Is Seidl's plan optimal for four electrons with a softened Coulomb repulsion?

On a continuous line, the unit cells from x = 0 to 8 have constant densities ρ = A 0.3, B 0.65, C 0.6, D 0.35, E 0.3, F 0.7, G 0.75, H 0.35. Pairs at distance d repel with w = 1/√(d² + 12.25). V is the least mean repulsion of any plan, a joint distribution of the 4 positions with density ρ.

Bounds on V are rounded outwards (lower ones down, upper ones up), and percentages come from the printed numbers. Numbers after “at least” are rounded down, and those after “within” up, as is the constant κ.

With ∫xρ = 16.55 and ∫x²ρ ≈ 88.533, the mean d² of a pair is at most (2/3)(88.533 − 273.903/4) ≈ 13.37, which would need a fixed centre of mass. As w is falling and convex in d², V ≥ 1.185.

The running totals of ρ are 0.3, 0.95, 1.55, 1.9, 2.2, 2.9, 3.65, 4. Seidl's plan puts particles where they reach t, t + 1, t + 2 and t + 3, for t uniform in (0, 1), moving linearly through
t | positions | repulsion, at the unrounded positions
0 | 0, 2.08, 4.33, 6.13 | 1.248
0.2 | 0.67, 2.42, 5, 6.4 | 1.268
0.3 | 1, 2.58, 5.14, 6.53 | 1.283
0.55 | 1.38, 3, 5.5, 6.87 | 1.289
0.65 | 1.54, 3.29, 5.64, 7 | 1.294
0.9 | 1.92, 4, 6, 7.71 | 1.280
0.95 | 2, 4.17, 6.07, 7.86 | 1.278
1 | 2.08, 4.33, 6.13, 8 | 1.276
Integrating over t gives V ≤ 1.279413. The plan would be optimal if w were convex in d, but w is concave below d ≈ 2.47. The tangent at d = 4.46 stays under w down to 0, and using it on that stretch makes w convex and gives V ≥ 1.243058. The two differ because neighbours come within 1.36.

A plan on cell centres becomes a continuous one, with the same distances, when all particles slide together across their cells. This one gives V ≤ 1.2771:
probability | cells | d | repulsion, rounded
0.1 | ADEH | 3, 4, 7, 1, 4, 3 | 0.21693 + 0.18814 + 0.12778 + 0.27472 + 0.18814 + 0.21693 = 1.21264
0.1 | ADFG | 3, 5, 6, 2, 3, 1 | 0.21693 + 0.16385 + 0.14396 + 0.24807 + 0.21693 + 0.27472 = 1.26446
0.1 | AEEH | 4, 4, 7, 0, 3, 3 | 0.18814 + 0.18814 + 0.12778 + 0.28571 + 0.21693 + 0.21693 = 1.22363
0.45 | BCFG | 1, 4, 5, 3, 4, 1 | 0.27472 + 0.18814 + 0.16385 + 0.21693 + 0.18814 + 0.27472 = 1.30650
0.05 | BCGG | 1, 5, 5, 4, 4, 0 | 0.27472 + 0.16385 + 0.16385 + 0.18814 + 0.18814 + 0.28571 = 1.26441
0.15 | BDFH | 2, 4, 6, 2, 4, 2 | 0.24807 + 0.18814 + 0.14396 + 0.24807 + 0.18814 + 0.24807 = 1.26445
0.05 | CCGG | 0, 4, 4, 4, 4, 0 | 0.28571 + 0.18814 + 0.18814 + 0.18814 + 0.18814 + 0.28571 = 1.32398

For a lower bound, take any plan and round each coordinate up or down at random, independently and without bias, to a mesh of spacing h. That adds a variance of h²/6 on average, so if w″ ≤ κ the repulsion rises by at most κh²/6 for each pair, or κh² in all. Here w″ peaks at d² = 18.375, and κ = 0.00473 suffices. Whatever the plan, each cell's weight goes equally to its ends, giving node occupations m. So for any potential u on the nodes, the rounded plan costs at least the mesh bound, Σmu + min(repulsion − Σu), minimized over all their configurations. For h = 1, with an optimal u rounded:
x = 0, 1, 2, 3, 4, 5, 6, 7, 8: m = 0.15, 0.475, 0.625, 0.475, 0.325, 0.5, 0.725, 0.55, 0.175; u = 0, 0.0716, 0.1425, 0.1846, 0.2089, 0.2024, 0.1736, 0.114, 0.0379
Rounded down, Σmu is 0.57504 and the minimum is 0.69180, with particles at 2, 2, 6 and 6.

Finer meshes, with upper bounds from sliding plans across cells of side h (the best of which stands for V in gap/V), give
h | nodes | mesh bound | κh², rounded up | V ≥ | V ≤ | gap/V | time
1 | 9 | 1.2668 | 0.0048 | 1.2620 | 1.2771 | 1.2% | 0.02 s
1/2 | 17 | 1.2704 | 0.0012 | 1.2692 | 1.2731 | 0.31% | 0.03 s
1/4 | 33 | 1.27123 | 0.00030 | 1.27093 | 1.27187 | 0.074% | 0.09 s
1/8 | 65 | 1.271475 | 0.000074 | 1.271401 | 1.271629 | 0.018% | 0.8 s
1/16 | 129 | 1.271530 | 0.000019 | 1.271511 | 1.271570 | 0.0046% | 10 s

In the finest mesh plan, particles can coincide, and the centre of mass has variance 0.025, against 0.29 in Seidl's. A particle's mean distance to its nearest neighbour, by its cell, is (uncertified)
cell | A | B | C | D | E | F | G | H
Seidl's plan | 1.83 | 1.77 | 1.77 | 1.84 | 1.70 | 1.43 | 1.49 | 1.61
mesh plan | 3.07 | 1.36 | 0.84 | 1.58 | 0.56 | 1.15 | 0.79 | 2.63

The best of these bounds are 1.271511 ≤ V ≤ 1.271570, so Seidl's plan is too high by at least 0.61%. Changing the range in w = 1/√(d² + s), and taking the better of the mesh h = 1/8 and the bounds from Seidl's plan:
s | V ≥ | V ≤ | Seidl's plan | which is
1 | 2.0944 | 2.0945 | 2.0945 | optimal, as the tangent at d = 1.28 leaves w unchanged at all its distances
4 | 1.706895 | 1.707649 | 1.708795 | too high by at least 0.067%
30.25 | 0.93028 | 0.93038 | 0.93562 | too high by at least 0.56%
110.25 | 0.54132 | 0.54135 | 0.54278 | too high by at least 0.26%